Seven quantum particles joined as a network of 11 bonds: bounds from springs

Seven distinguishable particles of mass 1 move in the two-dimensional continuum at zero total momentum. They are bonded along 12, 14, 15, 23, 24, 25, 34, 35, 36, 37, 67, and H = Σpᵢ²/2mᵢ + Σ_bonds v(r), with ħ = 1. Bound the ground-state energy E for v = ln r and v = r³.

Bounds are rounded outwards (lower ones down, upper ones up), and the constants in their formulas in the safe direction. Percentages come from the printed numbers.

If the kinetic energy is at least Σap², with each p conjugate to its bond, then E is at least the sum of the lowest levels e(a) of ap² + v. The naive split divides each particle's 1/2m equally among its bonds. Any springs kr²/2 on the bonds give a split that wastes nothing: if their ground state has ⟨r²⟩ = D on a bond, then a = kD²/2 and p = Σₗ⟨rₗ·r⟩pₗ/⟨r²⟩ (optimized Hall–Post). In the tables D, a and e are rounded down in turn, and sums count each bond of a row. For k = 1 the normal modes' z = ω² solve (z − 3)²(z − 5)(z³ − 11z² + 33z − 21) = 0, and are 0.867, 3, 3, 3.86, 5, 6.27, so Σω = ΣD ≈ 11.10.
bonds | naive a | D | a
12 | 1/6 + 1/8 = 7/24 | 0.958372 | 0.459238
14, 15 | 1/6 + 1/6 = 1/3 | 1.023441 | 0.523715
23 | 1/8 + 1/10 = 9/40 | 0.913397 | 0.417147
24, 25 | 1/8 + 1/6 = 7/24 | 0.959495 | 0.460315
34, 35 | 1/10 + 1/6 = 4/15 | 0.978465 | 0.478696
36, 37 | 1/10 + 1/4 = 7/20 | 1.075701 | 0.578566
67 | 1/4 + 1/4 = 1/2 | 1.154700 | 0.666666

For v = ln r, scaling gives e(a) ≥ 0.526508 + (ln a)/2. The best springs obey k ∝ 1/D, solved by iteration (0.07 s) and rounded.
bond | naive e | e at k = 1 | tuned k | D | a | e
12 | −0.0896 | 0.13741 | 0.94 | 0.99767 | 0.46781 | 0.14666
14 (×2) | −0.0228 | 0.20310 | 0.87 | 1.08194 | 0.50920 | 0.18905
23 | −0.2194 | 0.08934 | 1 | 0.93731 | 0.43927 | 0.11518
24 (×2) | −0.0896 | 0.13858 | 0.94 | 0.99392 | 0.46430 | 0.14289
34 (×2) | −0.1344 | 0.15816 | 0.92 | 1.02166 | 0.48014 | 0.15966
36 (×2) | 0.0015 | 0.25290 | 0.76 | 1.23623 | 0.58074 | 0.25478
67 | 0.1799 | 0.32377 | 0.68 | 1.37360 | 0.64150 | 0.30453
Summing over bonds gives E ≥ −0.6197 (naive), 2.05600 (k = 1) and 2.05913 (tuned k). Parabolas α + 1.14 kr²/2 that touch v lie above it, so envelope theory gives Σα + Σω ≤ −5.4379 + 10.3193 × √1.14, and E ≤ 5.5801. A Gaussian with variances sD has ⟨H⟩ ≤ 2.5799/s + 5.5 ln s + 1.0690, so E ≤ 2.4056 at s = 0.469. Write it as exp(−ρ²/4s). Any function of this hyperradius ρ sees at most −0.85997∇² + 11 ln ρ − 12.126 in 12 dimensions, the operator that reproduces those terms, so E ≤ 2.3318.
Thus 2.05913 ≤ E ≤ 2.3318. Relative to ⟨T⟩ = 5.5, the three splits fall short by 54%, 5.0% and 5.0%, and the envelope misses by 59%. Tuning the springs closes 1% of the gap left at k = 1.

For v = r³, scaling gives e(a) ≥ 2.18746 a^(3/5). The best springs obey k ∝ √D, solved by iteration (0.07 s) and rounded.
bond | naive e | e at k = 1 | tuned k | D | a | e
12 | 1.044 | 1.37139 | 0.92 | 0.993904 | 0.454408 | 1.36272
14 (×2) | 1.131 | 1.48387 | 0.95 | 1.055085 | 0.528772 | 1.49245
23 | 0.893 | 1.29453 | 0.91 | 0.950699 | 0.411242 | 1.28350
24 (×2) | 1.044 | 1.37332 | 0.93 | 0.994899 | 0.460268 | 1.37324
34 (×2) | 0.989 | 1.40596 | 0.93 | 1.013506 | 0.477645 | 1.40411
36 (×2) | 1.165 | 1.57525 | 0.97 | 1.091158 | 0.577453 | 1.57343
67 | 1.443 | 1.71508 | 1 | 1.160517 | 0.673399 | 1.72545
Summing over bonds gives E ≥ 12.038 (naive), 16.05780 (k = 1) and 16.05813 (tuned k). Parabolas α + 2.56 kr²/2 that touch v lie below it, so envelope theory gives Σα + Σω ≥ −2.887 + 10.797 × √2.56, and E ≥ 14.388. A Gaussian with variances sD has ⟨H⟩ ≤ 2.6993/s + 43.768 s^(3/2), so E ≤ 16.125 at s = 0.279. Functions of its hyperradius see at most −0.89977∇² + 0.99234 ρ³ in 12 dimensions, so E ≤ 16.106.
Thus 16.05813 ≤ E ≤ 16.106. Relative to the best upper bound, the three splits fall short by 25%, 0.30% and 0.30%, and the envelope misses by 11%. Tuning the springs closes under 1% of the gap left at k = 1.